The best shape of cluster for the site-dependent Hubbard model on the tetragonal lattice at n = 1

Spin-½ electrons move on an infinite three-dimensional lattice with sites A and B in each cell. Each cell's bonds, with the far end's cell offset in brackets, are of two types:
  α (in the layers): A–B, B–A(1,0,0), B–A(0,1,1), A–B(1,−1,−1), with t = 1
  β (between layers): B–A(0,1,0), B–A(0,0,1), with t = 0.5
Each site has six bonds.

  H = −Σ_bonds t T_ij + Σ_sites (U/2) q_i²,

with T_ij = Σ_σ (c†_iσ c_jσ + h.c.) and q_i = n_i − 1. Here U = 0 on A; U = 6 on B. There is n = 1 electron per site, and e is the ground-state energy per site.

Which of these clusters of seven sites gives the highest lower bound on e? Sites are named by position, so B100 is site B of cell (1,0,0).
  (a) B001 B002 B011 A012 B012 B020 A021
  (b) A021 B100 A110 B110 B200 A210 B210
  (c) A011 A100 B100 A101 A110 A111 A200
  (d) B000 A001 B001 A002 B010 A011 A020
  (e) A011 B011 A012 B012 B100 A101 B101
  (f) A011 B011 A012 B100 A111 B111 A211
  (g) A011 B011 A012 A022 B100 A111 B111
  (h) A011 B011 A012 B100 A101 B101 A111
  (i) B010 A011 B011 A021 B100 A110 B110

Bounds are rounded outwards (lower ones down, upper ones up), and a tiny safety margin can shift even round values. Gaps come from the printed numbers.

Averaging a ground state over the lattice's symmetries keeps its energy and gives equivalent terms equal means. So if a cluster operator h has the same total coefficient, for each type of term, as one cell of H, then 2e = ⟨h⟩, which is at least the lowest level λ of h over all sectors of particle number and Sᶻ. Particle–hole symmetry makes a chemical potential unnecessary. A cluster's means refer to the lowest state of h, or to a mixture if there are several. A cell has four α bonds and two β bonds, so with the sites numbered as listed, equal weights are:
cluster | bonds | shape | weight of a bond (α, β) | of a site (A, B)
(a) | α 14 45, β 24 34 37 67 | tree | 2, 1/2 | 1/2, 1/5
(b) | α 14 34 46 67, β 23 56 | tree | 1, 1 | 1/3, 1/4
(c) | α 13 23 36 37, β 34 35 | star | 1, 1 | 1/6, 1
(d) | α 16 23, β 12 34 36 56 57 | 4-ring, three dangling sites | 2, 2/5 | 1/4, 1/3
(e) | α 12 15 34 37 67, β 23 56 | 6-ring, one dangling site | 4/5, 1 | 1/3, 1/4
(f) | α 12 14 25 45 56 67, β 23 | 4-ring, three dangling sites | 2/3, 2 | 1/4, 1/3
(g) | α 12 15 24 26 47 56 67, β 23 | two 4-rings, one dangling site | 4/7, 2 | 1/4, 1/3
(h) | α 12 14 27 36 47 56, β 23 45 67 | three 4-rings | 2/3, 2/3 | 1/4, 1/3
(i) | α 14 16 23 25 47 67, β 12 34 56 | three 4-rings | 2/3, 2/3 | 1/3, 1/4

Upper bounds come from trial states. Uncorrelated sites, filled at random so as to minimize just the on-site terms, have energy 0. A Hartree–Fock state in a doubled cell (local spins up to 0.26, hardly any net spin) gives e ≤ −1.0328. Separate rods holding 5/9 of the bonds, in matrix-product states of bond dimension 50, give e ≤ −0.8974. A gap is the distance from a lower bound to −1.0328, relative to the energy 1.0328 gained over the uncorrelated sites.

N lists the particle numbers in one optimal mixture, with uncertified probabilities.
cluster | equal weights | optimized weights | gap | N | seconds
(a) | −2.8379 | −2.4463 | 137% | 6 (0.013), 7 (0.766), 8 (0.058), 9 (0.160), others (0.003) | 3
(b) | −2.5894 | −2.2852 | 121% | 7 | 2
(c) | −1.5001 | −1.5001 | 45% | 3 (0.02), 4 (0.10), 5 (0.15), 6 (0.15), 7 (0.15), 8 (0.15), 9 (0.15), 10 (0.10), 11 (0.02), others (0.01) | 0.9
(d) | −3.6186 | −3.3209 | 222% | 6 (0.20), 7 (0.80) | 2
(e) | −2.5720 | −2.4307 | 135% | 7 | 2
(f) | −2.3807 | −2.0667 | 100% | 5 (0.005), 8 (0.986), 9 (0.005), others (0.004) | 4
(g) | −2.1770 | −1.8608 | 80% | 6 (0.39), 7 (0.10), 8 (0.51) | 0.8
(h) | −2.0080 | −1.8845 | 82% | 6 (0.336), 7 (0.328), 8 (0.336) | 0.7
(i) | −2.0764 | −1.9157 | 85% | 7 | 0.9

Cluster (c) is best either way. More bonds do not settle it: (h) has 9, against 6 in (c). Reweighting helps (a) most, by 0.3916.

The weights of (d) round to
  h = −2 T_16 − 2 T_23 − 0.5 T_12 − 0.5 T_36 + 1.5 q_1² + 1.5 q_3².
With 0, 1, 2, … electrons the lowest levels are about 3.00, −0.36, −3.38, −5.19, −6.642, −6.642, −6.642, −6.642, −6.642, −6.642, −6.642, −5.19, −3.38, −0.36, 3.00. The proved minimum gives e ≥ −6.6417/2 ≥ −3.3209.

The weights of (g) round to
  h = −2.27(T_12 + T_24)/2 − 0.24(T_15 + T_47)/2 − 1.25 T_26 − 0.24(T_56 + T_67)/2 − T_23 + 2.72 q_2² + 0.28(q_5² + q_7²)/2.
The levels are about 3.00, −1.01, −3.11, −3.32, −3.52, −3.62, −3.722, −3.722, −3.722, −3.62, −3.52, −3.32, −3.11, −1.01, 3.00. The proved minimum gives e ≥ −3.7216/2 = −1.8608.

For (c) the weights round to
  h = −4(T_13 + T_23 + T_36 + T_37)/4 − (T_34 + T_35)/2 + 3 q_3².
The levels are about 3.00, −1.10, −3.000, −3.000, −3.000, −3.000, −3.000, −3.000, −3.000, −3.000, −3.000, −3.000, −3.000, −1.10, 3.00. The proved minimum gives e ≥ −3.0001/2 ≥ −1.5001.

The gap 0.4673 of (c) splits among the terms of H by the difference of their uncertified means:
term | coefficient per site | mean in the bound | in the best trial state | part of the gap
T_ij on α bonds | −2 | 0.889 | 0.703 | 0.372
T_ij on β bonds | −0.5 | 0.444 | 0.348 | 0.048
q_i² on B | 1.5 | 0.333 | 0.364 | 0.047

Two shapes can share H, each adding its own λ. Pairing (c) with (a), (b), (d), (e), (f), (g), (h) or (i) gains nothing at this precision.

Result: −1.5001 ≤ e ≤ −1.0328, a gap of 45%. The lower bound comes from cluster (c), as worked above.

With U tripled, the optimized bounds become (a) −1.8208, (b) −1.5374, (c) −0.8424, (d) −2.3461, (e) −1.6816, (f) −1.3062, (g) −1.1168, (h) −1.1922 and (i) −1.2340, so the lead is unchanged.